Bose–Bose mixture on the triangular tube at filling 1/2 + 1/2

Each site of the infinite triangular tube (three legs, joined by a triangle of rungs at every step) holds any number of bosons a and b, with n = n_a + n_b. A site has 2 leg bonds and 2 rung bonds.
H = −Σ_leg K_ij − ¼ Σ_rung K_ij + Σ u_i, with K_ij = a_i†a_j + ½b_i†b_j + h.c. and u = n_a(n_a − 1) + n_b(n_b − 1) − ½n_a n_b.
Bound e, the lowest energy per site at mean density ⟨n_a⟩ = 1/2 and ⟨n_b⟩ = 1/2.

Bounds and percentage ranges are rounded outwards (lower ends down, upper ends up). Gaps and other percentages come from the printed numbers.

Anderson's bound writes H as a sum of overlapping cluster Hamiltonians h, each at least its lowest level. A chemical potential handles the density: replacing u by v = u + 2n_a + n_b shifts e by 1.5. Each h conserves N = Σ n, so small N can be diagonalized (levels at or near the minimum are rounded down, to certified floors). For the tail of large N, h is bounded by a sum of one-site floors, since K_ij ≤ κ_i + κ_j with κ = n_a + ½n_b, and minimizing over the composition gives u ≥ (3/8)n² − n. Of the coefficients of n_a and n_b, the lower is used for n.
A leg bond has h = −K₁₂ + 0.4(v₁ + v₂). On |a, b⟩, |ab, 0⟩ (symmetrized) it is [1.2, −3/2; −3/2, 1]. For N = 0…7 the lowest levels, with their (N_a, N_b), are 0, −0.2 (1, 0), −0.4034 (1, 1), −0.344 (2, 1), −0.322 (2, 2), 0.019 (3, 2), 0.332 (3, 3), 0.959 (4, 3). For whole n the floor is 0.15n² − 0.6n ≥ 0.6n − 2.4 on each end, so h ≥ 0.6N − 4.8, which is at least 0 from N = 8 on.
A rung bond has 1/4 times the h of a leg bond.
So e ≥ −1.5 − 0.4034 − 0.1009 ≥ −2.005.

Trial states bound e from above. The best Gutzwiller product of one-site states that was found has probabilities P(0), P(1), … ≈ 0.328, 0.408, 0.209, 0.049, 0.006, <0.001, … with |⟨a⟩| = 0.69 and |⟨b⟩| = 0.67. From its unrounded amplitudes, on-site energy 0.099 and hopping −1.768 give e ≤ −1.669. Products of clusters of 2 sites, holding 1/2 of the leg bonds, give −1.682. Matrix-product states of bond dimension 2, 4 and 8 give −1.682, −1.694 and −1.706.

In the table, a cluster's bonds first have equal weights within a class, each with its share of its ends. Then each u, n_a, n_b and bond gets its own weight. The chemical potential is optimized for every entry. Sectors up to the listed N (lower for a row's smaller clusters) are certified one by one, on symmetric states, which hold the lowest level by Perron–Frobenius. Gaps from the reweighted bounds to −1.706 are relative to T = 1.77, the size of the hopping energy in the matrix-product state.
clusters | sites | N ≤ | states in the largest sector | e ≥ (equal) | e ≥ (reweighted) | gap | seconds
bonds | 2, 2 | 18 | 50 | −2.005 | −2.005 | 17% | 1
pairs of adjacent bonds of one class | 3, 3 | 13 | 512 | −1.852 | −1.851 | 8.2% | 3
triangles + leg bonds | 3, 2 | 13 | 176 | −1.973 | −1.945 | 14% | 0.9
4-rings | 4 | 16 | 6825 | −1.853 | −1.853 | 8.3% | 5

For the pairs of adjacent bonds of one class, leaving the weights of n or of u unoptimized gives −1.851 or −1.852. With all weights free, also making equivalent sites agree on every P(n) up to n = 4 gives −1.850. Thus −1.850 ≤ e ≤ −1.706, and the Gutzwiller bound is too high by 2.0% to 11% of T.

With the hopping scaled by s, using reweighted pairs of adjacent bonds of one class:
s | e ≥ | Gutzwiller e ≤
1/4 | −0.530 | −0.437
1/2 | −0.952 | −0.814
3/4 | −1.397 | −1.233
5/4 | −2.310 | −2.115
3/2 | −2.772 | −2.567
2 | −3.700 | −3.480
As e is concave in s, the true hopping energy at s = 1 is at least (−3.7 + 1.706)/1 = −1.994 and at most (−1.706 + 0.53)/0.75 = −1.568.